Stretching zero-point energy of SCl₂

Consider the 2 bonds of SCl₂, leaving out all other motion: 1 and 2 are S–Cl (2.039 Å, a = 1.59 Å⁻¹). With Δrᵢ a bond's extension and aᵢ its Morse parameter, let xᵢ = aᵢΔrᵢ ∈ ℝ, pᵢ = −i∂/∂xᵢ and yᵢ = 1 − exp(−xᵢ). Wilson's kinetic matrix and B3LYP/def2-TZVPP force constants, rounded and without couplings under 0.4%, give symmetric matrices g and f. In cm⁻¹, H = p·gp + y·fy, with

p·gp = 2.55(p₁² + p₂²) − 0.65p₁p₂,
y·fy = 24900(y₁² + y₂²) + 7100y₁y₂.

Bound its lowest eigenvalue E. All claims are about this model, not about experiment.

Bounds, including any figure marked "at least" or "at most", are rounded outwards (lower ones down, upper ones up); within lower bounds, ε and d·η/2 are rounded up, and the bonds' energies down. The percentages below come from the printed numbers.

Uncoupled, each bond would be a Morse oscillator with energy √(gᵢᵢfᵢᵢ) − gᵢᵢ/4, in all 2·251.345 = 502.690. Since |2gᵢⱼpᵢpⱼ| ≤ ε(gᵢᵢpᵢ² + gⱼⱼpⱼ²) for ε = |gᵢⱼ|/√(gᵢᵢgⱼⱼ), and likewise for f, paying for the cross terms leaves the shares (0.872, 0.872) of the gᵢᵢ and (0.857, 0.857) of the fᵢᵢ. So E ≥ 2·217.27 = 434.54, and with one quantum in bond 1 the next level is at least 865.75.

Completing a square with any vector field F(x) gives p·gp ≥ div F − F·g⁻¹F. Take F = N(y − η) for a matrix N with diagonal d, so that div F = Σdᵢ(1 − yᵢ), and put η = f⁻¹d/2. What remains is a quadratic form, and

E ≥ tr N − d·η/2 whenever f − Nᵀg⁻¹N ⪰ 0.

For N = diag(247.7, 247.7) that matrix has the pivots 442, 17.9, and E ≥ 495.4 − 1.08. The choice N = √(gf) makes the matrix vanish. Its trace is half the sum of the harmonic frequencies 495.5, 503.2, which before their rounding is at least 499.3497. It has d = (249.67, 249.67) and η = (0.00439, 0.00439), whose unrounded values give d·η/2 ≤ 1.0956. A rounded version that passes the test exactly is N = [249.67, 1.92; 1.92, 249.67], which gives 498.244.

From above, take the product of exp(−bᵢ(1 − mᵢ)xᵢ + bᵢyᵢ), with b = (98.82, 98.82) and means ⟨y⟩ = m = (0.00443, 0.00443). Its energy is 250.87 (kinetic) + 250.86 (variances) + 1.12 (m·fm). Ritz's method multiplies it by polynomials in y. Each distance below is to the best opposite bound, 498.26307 or 498.26322, relative to the anharmonic correction 1.0956.

method | bound | distance | time
N diagonal | ≥ 494.32 | 360% | 30 ms
N full (4 entries) | ≥ 498.2541 | 0.83% | 3 ms
degree 0 (1 function) | ≤ 502.9 | 423% | 20 ms
degree 2 (6 functions) | ≤ 498.322 | 5.4% | 10 ms
degree 4 (15 functions) | ≤ 498.2643 | 0.11% | 10 ms
degree 6 (28 functions) | ≤ 498.26322 | 0.014% | 20 ms

Temple's inequality, with the variance 0.04945 at degree 6 and the next level's bound 865.75, gives E ≥ 498.26307. That beats the full N. So 498.26307 ≤ E ≤ 498.26322 for SCl₂, and the uncoupled value is too high by at least 4.4.

Relative to the diagonal, bonds 1 and 2 are coupled by −0.127 in g and 0.143 in f, and their y's have correlation −0.135 in the Ritz state. Ignoring it costs at most 4.0 from below (N diagonal) and at most 4.7 from above (a product).

Gaps and ratios use the printed bounds unless stated. Intermediate decimals and uncertified values are each rounded from full precision. The final lower bound is from Temple's inequality. The rounded N that is printed proves less.